The order of the low levels of LiH₅⁶⁺ (line, R = 1.5 bohr)

Two electrons move in the continuum around fixed nuclei: Li, H(1), H(2), H(3), H(4) and H(5) lie on a line in that order, with spacing R, where R = 1.5. In atomic units Ĥ = h₁ + h₂ + 1/r₁₂, with h = −∇²/2 − 3/r_Li − 1/r_H(1) − 1/r_H(2) − 1/r_H(3) − 1/r_H(4) − 1/r_H(5). Energies omit the nuclear repulsion, 4·1/1.5 + 3/1.5 + 3·1/3 + 3/3 + 2·1/4.5 + 3/4.5 + 1/6 + 3/6 + 3/7.5 ≈ 8.844. The point group is C∞v, of whose rotations about the z axis only multiples of 45° are used to sort the states. Levels are numbered 1¹Σ⁺, 2¹Σ⁺, … in each sector. How much of their order can be proved?

Bounds are rounded outwards (lower ones down, upper ones up). Gaps come from the printed numbers.

The states of h below −1.58 are counted by the eigenvalues above 1 of its Birman–Schwinger kernel. Expanding that in 2310 Sturmians, with a bound on the rest, shows that eigenvalue number 18 is at most 0.988, so there are only 17: 9×σ + 3×π + δ. Gaussian orbitals |i⟩ approximate those, and π + 5×σ more allow for correlation. Bounds on their residuals prove h ≥ Σ eᵢ|i⟩⟨i| − 1.58(1 − P), where P projects on all 24. These are the main ones used below, with their radius about the centre of charge, their mean inverse distance from each kind of centre (which shows where they sit) and their e:

orbital | √⟨r²⟩ | ⟨1/r_Li⟩ | ⟨1/r_H(1)⟩ | ⟨1/r_H(2)⟩ | ⟨1/r_H(3)⟩ | ⟨1/r_H(4)⟩ | ⟨1/r_H(5)⟩ | e
1σ | 2.83 | 2.98 | 0.69 | 0.34 | 0.22 | 0.17 | 0.13 | −6.040
2σ | 1.58 | 0.61 | 1.21 | 0.87 | 0.45 | 0.26 | 0.19 | −3.565
3σ | 2.13 | 0.37 | 0.57 | 0.70 | 0.99 | 0.61 | 0.32 | −3.133
4σ | 2.88 | 0.34 | 0.47 | 0.69 | 0.58 | 0.87 | 0.51 | −2.730
1π | 2.7 | 0.74 | 0.64 | 0.40 | 0.26 | 0.19 | 0.15 | −2.582
5σ | 3.5 | 0.44 | 0.42 | 0.46 | 0.58 | 0.51 | 0.55 | −2.276
6σ | 3.5 | 0.68 | 0.44 | 0.37 | 0.32 | 0.26 | 0.26 | −2.248
2π | 2.4 | 0.39 | 0.44 | 0.54 | 0.47 | 0.32 | 0.22 | −2.147

Without repulsion a configuration has its bare energy, the sum of its e. A state with an electron outside P is only known to lie above −6.040 − 1.58 = −7.620, a ceiling on every bound from these orbitals. Bazley's projection restores part of the repulsion: by Cauchy–Schwarz, 1/r₁₂ is at least the operator that is (Q r₁₂ Q)⁻¹ on a set Q of configurations and 0 elsewhere, so that replacement lowers every level. Here Q holds all 576 products, and the true Ĥ in the same space gives upper bounds (84 s). Each gap is relative to the level's distance below the one-electron ion at −6.037.

level | leading configuration (uncertified) | its bare energy | lower | upper | gap
1¹Σ⁺ | (1σ)² 95% | −6.040 − 6.040 = −12.080 | −10.544 | −10.362 | 4.2%
1³Σ⁺ | 1σ 2σ 82% | −6.040 − 3.565 = −9.605 | −9.149 | −9.139 | 0.32%
2¹Σ⁺ | 1σ 2σ 71% | −6.040 − 3.565 = −9.605 | −9.129 | −9.112 | 0.55%
2³Σ⁺ | 1σ 3σ 72% | −6.040 − 3.133 = −9.173 | −8.841 | −8.829 | 0.43%
3¹Σ⁺ | 1σ 3σ 57% | −6.040 − 3.133 = −9.173 | −8.814 | −8.790 | 0.87%
3³Σ⁺ | 1σ 4σ 78% | −6.040 − 2.730 = −8.770 | −8.463 | −8.447 | 0.66%
4¹Σ⁺ | 1σ 4σ 64% | −6.040 − 2.730 = −8.770 | −8.433 | −8.403 | 1.3%
1³Π | 1σ 1π 72% | −6.040 − 2.582 = −8.622 | −8.061 | −8.039 | 1.1%
1¹Π | 1σ 1π 60% | −6.040 − 2.582 = −8.622 | −8.043 | −8.018 | 1.3%
4³Σ⁺ | 1σ 5σ 60% | −6.040 − 2.276 = −8.316 | −8.017 | −8.002 | 0.76%
5¹Σ⁺ | 1σ 5σ 55% | −6.040 − 2.276 = −8.316 | −7.991 | −7.959 | 1.7%
2³Π | 1σ 2π 56% | −6.040 − 2.147 = −8.187 | −7.840 | −7.817 | 1.3%
2¹Π | 1σ 2π 41% | −6.040 − 2.147 = −8.187 | −7.822 | −7.785 | 2.1%
5³Σ⁺ | 1σ 6σ 58% | −6.040 − 2.248 = −8.288 | −7.749 | −7.720 | 1.7%

The same calculation puts every other level at −7.719 or above, so exactly 5·1 + 2·2 + 5·3 + 2·6 = 36 states lie lower, counting each level's spin and spatial degeneracy. The proved order is 1¹Σ⁺ < 1³Σ⁺ < 2¹Σ⁺ < 2³Σ⁺ < 3¹Σ⁺ < 3³Σ⁺ < 4¹Σ⁺ < {1³Π, 1¹Π} < 4³Σ⁺ < 5¹Σ⁺ < {2³Π, 2¹Π} < 5³Σ⁺, with overlapping enclosures in braces. Repulsion puts 2³Π below 5³Σ⁺, although 1σ 2π starts 0.101 above 1σ 6σ.

Separate Temple–Lehmann bounds with correlated Gaussians, listed only where they beat Bazley's and at least halve the gap, narrow 1¹Σ⁺ to [−10.3778181, −10.3778061], 1³Σ⁺ to [−9.14168, −9.14016], 2¹Σ⁺ to [−9.1159, −9.1136], 3¹Σ⁺ to [−8.7971, −8.7928] and 4¹Σ⁺ to [−8.419, −8.407].

Where one configuration makes up at least half of both a triplet and a singlet of the same symmetry, the best of these enclosures test Hund's rule. The means are those of the pure configuration in each spin:

configuration | levels | ⟨r₁₂⟩ | ⟨1/r₁₂⟩ | singlet − triplet | lower level
1σ 2σ | 1³Σ⁺, 2¹Σ⁺ | 2.24, 2.18 | 0.539, 0.621 | [0.02426, 0.02808] | triplet
1σ 3σ | 2³Σ⁺, 3¹Σ⁺ | 3.95, 3.92 | 0.338, 0.378 | [0.0319, 0.0482] | triplet
1σ 4σ | 3³Σ⁺, 4¹Σ⁺ | 4.63, 4.61 | 0.309, 0.346 | [0.028, 0.056] | triplet
1σ 1π | 1³Π, 1¹Π | 1.80, 1.71 | 0.676, 0.776 | [−0.004, 0.043] | undecided
1σ 5σ | 4³Σ⁺, 5¹Σ⁺ | 4.22, 4.18 | 0.397, 0.452 | [0.011, 0.058] | triplet